Ground-state bootstrap of a soft mode with three components

On the whole of ℝ³, with ħ = 1, H = ½(p_x² + p_y² + p_z²) + V and
  V = −2(x² + y² + z²) − 0.25(x² + y² + z²)² + 0.5(x²y² + x²z² + y²z²) + 0.5(x² + y² + z²)³ − 0.25(xy + yz + xz).
Bound the ground energy E₀ on both sides.

Bounds, including derived ones, are rounded outwards (lower ones down, upper ones up). Widths, growth factors and percentages come from the printed numbers, and keep two significant digits.

Expanded, V = 0.5x⁶ + 1.5x⁴y² + 1.5x⁴z² + 1.5x²y⁴ + 3x²y²z² + 1.5x²z⁴ + 0.5y⁶ + 1.5y⁴z² + 1.5y²z⁴ + 0.5z⁶ − 0.25x⁴ − 0.25y⁴ − 0.25z⁴ − 2x² − 0.25xy − 0.25xz − 2y² − 0.25yz − 2z². The ground state is invariant under (x, y, z) → (−x, −y, −z), (y, z) → (z, y) and (x, y) → (y, x). The partial derivatives of V are
  V_x = 3x⁵ + 6x³y² + 6x³z² + 3xy⁴ + 6xy²z² + 3xz⁴ − x³ − 4x − 0.25y − 0.25z
  V_y = 3x⁴y + 6x²y³ + 6x²yz² + 3y⁵ + 6y³z² + 3yz⁴ − y³ − 0.25x − 4y − 0.25z
  V_z = 3x⁴z + 6x²y²z + 6x²z³ + 3y⁴z + 6y²z³ + 3z⁵ − z³ − 0.25x − 0.25y − 4z
Stationarity, ⟨[H, O]⟩ = 0, gives
  O = xp_x: ⟨p_x²⟩ = 3⟨x⁶⟩ + 6⟨x⁴y²⟩ + 6⟨x⁴z²⟩ + 3⟨x²y⁴⟩ + 6⟨x²y²z²⟩ + 3⟨x²z⁴⟩ − ⟨x⁴⟩ − 4⟨x²⟩ − 0.25⟨xy⟩ − 0.25⟨xz⟩
So E₀ = ⟨ε⟩, with ε = 2x⁶ + 6x⁴y² + 6x⁴z² + 6x²y⁴ + 12x²y²z² + 6x²z⁴ + 2y⁶ + 6y⁴z² + 6y²z⁴ + 2z⁶ − 0.75x⁴ − 0.75y⁴ − 0.75z⁴ − 4x² − 0.5xy − 0.5xz − 4y² − 0.5yz − 4z².

Every state has ⟨O†O⟩ ≥ 0, and the ground state also has ⟨O†[H, O]⟩ ≥ 0, as O cannot lower its energy.

Give weight 1 to x, y and z and weight 3 to each momentum. Both conditions, for all O up to a total weight, and stationarity, for products of two such O, form a semidefinite program in the moments. Its least and greatest ⟨H⟩ bound E₀, and its duals are checked exactly. The width between the bounds is relative to the zero-point energy, E₀ − min V ≈ 2.29.

constraints | free moments | lower | upper | width | seconds
⟨V⟩ with position moments only | 13 | −2.0021 | none | — | 0.03
weight 3, without ⟨O†[H, O]⟩ ≥ 0 | 13 | 0.226 | none | — | 0.04
weight 3 (23 operators) | 17 | 0.226 | 1.34 | 0.49 | 0.07
weight 4 (47 operators) | 38 | 0.252 | 0.342 | 0.039 | 0.3
weight 5 (86 operators) | 67 | 0.2871 | 0.2973 | 0.0045 | 1
weight 6 (150 operators) | 107 | 0.28929 | 0.289493 | 8.9×10⁻⁵ | 7
weight 7 (249 operators) | 170 | 0.28943114 | 0.28943145 | 1.4×10⁻⁷ | 44

Trial states give E₀ ≤ 0.45 (Hartree product) and E₀ ≤ 0.289454 (24 oscillator states a variable). The bootstrap's upper bound passes the first at weight 4.

With constraints left out at weight 5, each bound's distance from the opposite end of the best interval, [0.28943114, 0.28943145], grows by the factor in brackets:

restriction | lower | upper
momenta appear in no product | 0.2821 (×3.1) | 1.31 (×130)
no O above weight 3 mixes variables | 0.273 (×7.0) | 1.17 (×110)
no O above weight 3 mixes three variables | 0.2866 (×1.2) | 0.317 (×3.5)
⟨O†[H, O]⟩ ≥ 0 only to weight 4, stationarity kept | 0.2871 (×1.0) | 0.317 (×3.5)
⟨O†O⟩ only to weight 4 | 0.256 (×14) | 0.337 (×6.0)

The same constraints bound other means. The further columns are uncertified.

mean of | certified at weight 5 | a loose optimum at weight 3, without ⟨O†[H, O]⟩ ≥ 0 | Hartree product state
x² | [0.3410, 0.3429] | 0.3350 | 0.31
xy | [0.0138, 0.0161] | 0.017 | 0 within 10⁻⁴
x⁴ | [0.2935, 0.2981] | 0.3582 | 0.24
p_x² | [0.8672, 0.8743] | 0.83 | 0.88

The loose optimum has ⟨x⁴⟩/⟨x²⟩² = 3.19, while the true ratio is in [2.496, 2.564]. O = x + 0.67y + 0.67z − 0.1x³ − 0.1x²y − 0.1x²z − 0.13xy² − 0.13xz² has zero mean, ⟨O[H, O]⟩ ≤ 0.7451 and ⟨O²⟩ ≥ 0.5629, so E₁ − E₀ ≤ 1.324 (diagonalization gives 1.276). A Gaussian with variances 0.28, 0.28 and 0.28 gives E₀ ≤ 0.636, above the best upper bound by 15% of the zero-point energy.